Rydberg blockade on a 16-site patch of the honeycomb lattice, at detuning Δ = −1

16 atoms sit on a triangular grid of spacing 1 (dots are empty):
   .   1   .   .   .
 2   .   3   .   .
   4   5   .   6   7
 .   .   8   9   .
  10  11   .  12  13
14   .  15   .   .
   .  16   .   .   .
A radius of 2.3 blockades 51 pairs. No such pair may be doubly excited. In units of half the Rabi frequency, H = −Σ σˣᵢ − Δk on the allowed configurations, where k counts excited atoms and Δ = −1. Bound the lowest energy E₀.

Bounds, including those on Hψ/ψ, ⟨k⟩ and the cliques' levels, are rounded outwards (lower ones down, upper ones up). Widths come from the printed bounds.

Keeping the blockade only inside the cliques {1…5}, {6,7,9,12,13}, {8}, {10,11,14,15,16} enlarges the space, which can only lower the energy. Each clique is then a superatom whose drive grows as √size, with lowest level −(−1 + √(1 + 4×5))/2 > −1.792 and −(−1 + √(1 + 4×1))/2 > −0.619, so E₀ ≥ −3×1.792 − 0.619 = −5.995.

Off-diagonal elements are ≤ 0, so E₀ ≥ min Hψ/ψ for any ψ > 0 (Barta). The N(k) configurations with k excitations leave at most F(k) atoms free to be excited. Take ψ = 0.39ᵏ. Then Hψ/ψ (last column) is lowest for an excited set that leaves the most free:
k | N | such a set | its free atoms | F | −k/0.39 + k − 0.39F ≥
0 | 1 | {} | {1…16} | 16 | −6.24
1 | 16 | {1} | {6…16} | 11 | −5.86
2 | 69 | {1,7} | {8,10,11,14,15,16} | 6 | −5.47
3 | 88 | {1,7,8} | {14,16} | 2 | −5.48
4 | 8 | {1,7,8,14} | {} | 0 | −6.26
So this ψ gives E₀ ≥ −6.26. From above, ψ = 0.35ᵏ weights the rows by N×0.1225ᵏ ≈ 1, 1.96, 1.04, 0.162, 0.00180. The unrounded weights give ⟨k⟩ ≥ 1.087, so E₀ ≤ −(−1 + 2/0.35)⟨k⟩ ≤ −5.12.

Now let ψ be any function of k. Barta gives E₀ ≥ −5.77 if every ratio r(k) = ψ(k+1)/ψ(k) has F(k)r(k) ≤ 5.77 + k − k/r(k−1). Rounding each down:
  r(0) = 5.77/16 → 0.3606
  r(1) = (5.77 + 1 − 1/0.3606)/11 → 0.3633
  r(2) = (5.77 + 2 − 2/0.3633)/6 → 0.3774
  r(3) = (5.77 + 3 − 3/0.3774)/2 → 0.4104
and finally 5.77 + 4 − 4/0.4104 ≈ 0.023 ≥ 0. This is a tridiagonal eigenproblem with squared off-diagonals (k+1)F(k) = 16, 22, 18, 8. Rayleigh's upper bound replaces F(k) by its mean (k+1)N(k+1)/N(k), giving 16, 2²×69/16 ≈ 17.3, 3²×88/69 ≈ 11.5, 4²×8/88 ≈ 1.45.

Or each excited atom brings its own factor:
atoms | neighbours | factor | true occupation ≈
1, 2, 7, 13, 14, 16 | 1: {2,3,4,5} | 0.39 | 0.10
3, 4, 6, 10, 12, 15 | 3: {1,2,4,5,6,8,9} | 0.34 | 0.05
5, 9, 11 | 5: {1,2,3,4,6,8,9,10,11} | 0.3 | 0.04
8 | 8: {3,4,5,6,9,10,11,12,15} | 0.47 | 0.05
Of the 182 configurations, none is worse than the first of these three:
  {1,9,10} excited, none free: 3 − 1/0.39 − 1/0.3 − 1/0.34 ≥ −5.839
  {3,10,12} excited, none free: 3 − 3/0.34 ≥ −5.824
  {1,7,8,14} excited, none free: 4 − 3/0.39 − 1/0.47 ≥ −5.820
So E₀ ≥ −5.839, against −6.26 with one factor.

Barta's and Rayleigh's bounds, each optimized separately, with parameters counted after symmetry and widths relative to the 5.2092 that driving provably gains:
  ψ(k), from the two tridiagonal eigenvalues (4 parameters): [−5.7694, −5.1392], 12%
  a factor per excited atom (4 parameters): [−5.7805, −5.2014], 11%
  × a function of k (7 parameters): [−5.3912, −5.2040], 3.6%
  × a factor per free atom (10 parameters): [−5.2248, −5.2092], 0.30%
  × pair factors at distance 2 in the blockade graph (15 parameters): [−5.2165, −5.2092], 0.14%
  eigenvector (all 182 configurations): [−5.2093, −5.2092]

Elsewhere ψ(k) gives [−3.21, −3.00] at Δ = −4, [−7.27, −6.35] at Δ = 0, [−11.71, −10.07] at Δ = 2 and [−80.41, −80.07] at Δ = 20. For large Δ the ends approach −4Δ − 8/Δ and −4Δ − 1.45/Δ.